The magnetization curve of a spin-(½, 1, ½) Heisenberg strip with three sites, one triangle and one pentagon per cell

Each cell n ∈ ℤ has spins aₙ, bₙ and cₙ of lengths ½, 1 and ½ (ħ = 1), and

H = H₀ − h Sᶻ_total, with H₀ = Σₙ [−aₙ·bₙ − aₙ·cₙ − cₙ·aₙ₊₁ + bₙ·bₙ₊₁ + cₙ·cₙ₊₁].

Bound M, the ground state's Sᶻ per cell, for h ≥ 0.

Bounds on energies, M and h are rounded outwards (lower ones down, upper ones up). Widths come from the printed bounds.

Let e(h) be the ground-state energy per cell. At h = 2.4, the translates of

K = −a₂·b₂ − a₂·c₂ − c₁·a₂ + b₁·b₂ + c₁·c₂ − 2.4 aᶻ₂ − 1.4 bᶻ₁ − bᶻ₂ − 1.2 cᶻ₁ − 1.2 cᶻ₂

add up to H. The lowest sectors of K begin at −4.082 for total Sᶻ = ½ (18 states), −4.757 for 3/2 (12), −5.1522 for 5/2 (5) and −4.55 for 7/2 (1). So e(2.4) ≥ −5.153.

Below, L ≤ e comes in the same way from clusters of up to eight spins, with the best added operator that cancels between translates. These are separate certificates, which are not printed, and L(2.4) = −4.947 improves on the bound from K. A matrix-product state with ⟨H₀⟩ ≤ ε and magnetization m (both rounded safely) gives e ≤ U = ε − hm, rounded up. Reversing all spins shows that M ≥ 0 for h > 0. A ground state at h is a trial state at h′, so (h′ − h)M ≤ U(h) − L(h′), and the best h′ on each side gives the last column. A cluster certificate proves M = 2 for h > 3.590.

h | ε | m | U | L | proved M
0 | −2.2794 | 0 | −2.2794 | −2.451 | within ±0.74
0.3 | −2.2111 | 0.4819 | −2.3556 | −2.526 | 0 to 1.01
0.6 | −2.0929 | 0.7525 | −2.5444 | −2.721 | 0.15 to 1.22
0.9 | −1.9227 | 0.9788 | −2.8036 | −2.959 | 0.46 to 1.40
1.2 | −1.6268 | 1.2671 | −3.1473 | −3.274 | 0.71 to 1.49
1.5 | −1.5246 | 1.3428 | −3.5388 | −3.674 | 0.96 to 1.57
1.8 | −1.3961 | 1.4207 | −3.9533 | −4.074 | 1.13 to 1.66
2.1 | −1.2397 | 1.5009 | −4.3915 | −4.48 | 1.24 to 1.71
2.4 | −1.058 | 1.5816 | −4.8538 | −4.947 | 1.31 to 1.75
2.7 | −0.8575 | 1.6603 | −5.3403 | −5.447 | 1.43 to 1.79
3 | −0.6371 | 1.7376 | −5.8499 | −5.947 | 1.52 to 1.84
3.3 | −0.3673 | 1.8231 | −6.3835 | −6.447 | 1.59 to 1.89
3.6 | 0.25 | 2 | −6.95 | −6.95 | 2

The trial magnetization rises at every step of this grid until it saturates.

At h = 1.8, the rows 1.2 and 2.4 give (−3.274 + 3.9533)/0.6 ≤ M ≤ (−3.9533 + 4.947)/0.6. That interval depends on the cluster (a run of sites in the order a₁, b₁, c₁, a₂, …) as follows. The row b₁…c₂ beats the −5.153 of K on the same cluster, because K has only simple weights and no other added operator.

best of up to three clusters of each length, by the sum of both L | L(1.2) | L(2.4) | M(1.8) | width, as a part of saturation | time
b₁…c₂ | −3.564 | −5.15001 | 0.64 to 1.995 | 68% | 0.2 s
b₁…a₃ | −3.557 | −5.145 | 0.66 to 1.99 | 67% | 0.3 s
b₁…b₃ | −3.28 | −4.949 | 1.12 to 1.66 | 27% | 0.8 s
first table (up to 8 spins) | −3.274 | −4.947 | 1.13 to 1.66 | 27% | 4 s

The rounded table can't prove an exactly flat plateau, but it limits how wide one can be. A state of magnetization M has ⟨H₀⟩ ≥ L + hM for every row of the first table. To be a ground state it must lie at or below every trial energy, which is possible only between the fields listed here for chosen values of M.

M | ⟨H₀⟩ ≥ | lowest h | highest h
0 | −2.451 | 0 | (−2.0929 + 2.451)/0.7525 ≤ 0.48
1 | −2.059 | (−2.059 + 2.2111)/(1 − 0.4819) ≥ 0.29 | (−1.5246 + 2.059)/(1.3428 − 1) ≤ 1.56